How much do the electrons of U⁵²⁺ repel?

U⁵²⁺ (zirconium-like uranium) has 40 electrons and a fixed nucleus, with H = Σᵢ(−½∇ᵢ² − 92/rᵢ) + W (continuum, nonrelativistic, atomic units), where W sums 1/rᵢⱼ over 780 pairs. Bound ⟨W⟩ and ⟨Σ1/rᵢ⟩ in an exact ground state, of energy E.

Bounds are rounded outwards (lower ones down, upper ones up). The gap and percentages come from the printed numbers.

The Hartree–Fock determinant [Kr] 4d⁴ ⁵D gives E ≤ −23688. So for any number t, a lower bound L on H + tW gives, in the ground state, t⟨W⟩ ≥ L − E ≥ L + 23688. Smearing the 40 electrons to Gaussians of width s lowers their repulsion, and their difference from a screening charge (charges q shaped like exp(−r²/a²)) has a positive Coulomb energy. Dropping that square gives Onsager's inequality W ≥ Σᵢu(rᵢ) − D, with u(r) = maxₛ[Σq erf(r/√(a² + s²))/r − 1/(√(2π)s)] and D = ΣΣqq′/√(π(a² + a′²)). That leaves independent electrons, whose lowest levels we add up. At t = 0, (q, a) = (1.7, 0.016), (5.4, 0.043), (16.5, 0.11), (16.3, 0.27) gives D ≤ 4604.13 (the unrounded sum of self-energies near 72.1, 271, 987, 393 and cross terms near 226, 285, 116, 851, 363, 1041). At a few radii, with one term for each Gaussian and the smeared electron's self-energy last, adding the terms as rounded:

r | best s | u(r) | screened charge 92 − ru
0.01 | 0.011 | 91 + 135 + 168 + 68 − 36 = 426 | 87.7
0.02 | 0.014 | 69 + 126 + 166 + 68 − 28 = 401 | 84.0
0.05 | 0.023 | 33.6 + 92.1 + 155.4 + 67.1 − 17.3 = 330.9 | 75.5
0.1 | 0.037 | 17.0 + 53.3 + 128.2 + 64.6 − 10.8 = 252.3 | 66.8
0.2 | 0.067 | 8.5 + 27.0 + 80.2 + 56.3 − 6.0 = 166.0 | 58.8
0.5 | 0.19 | 3.40 + 10.80 + 32.96 + 31.55 − 2.10 = 76.61 | 53.7

Lower bounds on the filled levels of −½∇² − 92/r + u are 1s² −3822.60, 2s² −752.04, 2p⁶ −732.84, 3s² −262.72, 3p⁶ −253.41, 3d¹⁰ −235.92, 4s² −125.88, 4p⁶ −121.56, 4d⁴ −113.73, so E ≥ −19387.46 − 4604.13 ≥ −23992. That gap, 304 or 1.3% of the upper bound's size, gets divided by t, so t can't be small, while a large t distorts the atom.

The ground state's kinetic energy is |E| (virial theorem), so rescaling it gives the sharper 2|E| − t⟨W⟩ ≤ 2√(|E||L|). As |E| − √(|E||L|) grows with |E| here, 23688 may stand for |E|. The table shows both versions.

t | L | ⟨W⟩, plain | ⟨W⟩, rescaled
−1 | −28566 | ≤ 4878 | ≤ 4650
−0.95 | −28320 | ≤ 4876 | ≤ 4659
−0.7 | −27114 | ≤ 4895 | ≤ 4730
−0.5 | −26183 | ≤ 4990 | ≤ 4866
−0.2 | −24845 | ≤ 5785 | ≤ 5717
0.2 | −23171 | ≥ 2585 | ≥ 2599
0.5 | −22001 | ≥ 3374 | ≥ 3436
0.7 | −21263 | ≥ 3464 | ≥ 3557
1 | −20223 | ≥ 3465 | ≥ 3601
1.5 | −18696 | ≥ 3328 | ≥ 3524
2 | −17510 | ≥ 3089 | ≥ 3321

At t = −1, the repulsion is gone, and L = −92²(2/2 + 8/8 + 18/18 + 12/32). Hence ⟨W⟩ ≤ 2(23688 − √(23688 × 28566))/(−1) ≤ 4650.

At t = 1, with u and D multiplied by 2, (q, a) = (1.9, 0.017), (6.1, 0.049), (17.2, 0.14), (14.8, 0.42) gives 2D ≤ 7431.50 (the unrounded sum of self-energies near 169, 606, 1686, 416 and cross terms near 504, 523, 151, 1596, 482, 1298) and, per electron, the lower bounds 1s² −3511.92, 2s² −524.33, 2p⁶ −491.52, 3s² −110.24, 3p⁶ −96.56, 3d¹⁰ −70.58, 4s² −28.44, 4p⁶ −23.84, 4d⁴ −16.00, so H + tW ≥ −12791.18 − 7431.50 ≥ −20223. Hence ⟨W⟩ ≥ 2(23688 − √(23688 × 20223))/1 ≥ 3601.

So 3601 ≤ ⟨W⟩ ≤ 4650, around the determinant's 4440. The width is 24% of that value and 3.5 times the energy gap, and rescaling removed 26% of the plain interval. The virial theorem also gives 92⟨Σ1/rᵢ⟩ = ⟨W⟩ + 2|E|, so ⟨Σ1/rᵢ⟩ is between (3601 + 47376)/92 ≥ 554 and (4650 + 47984)/92 ≤ 573. The determinant has 2 × 91.4 + 2 × 21.7 + 6 × 21.7 + 2 × 8.7 + 6 × 8.6 + 10 × 8.6 + 2 × 4.4 + 6 × 4.3 + 4 × 4.2 ≈ 563, subshell by subshell. The ratio of repulsion to nuclear attraction, ⟨W⟩/(⟨W⟩ + 2|E|), lies between 0.069 and 0.090.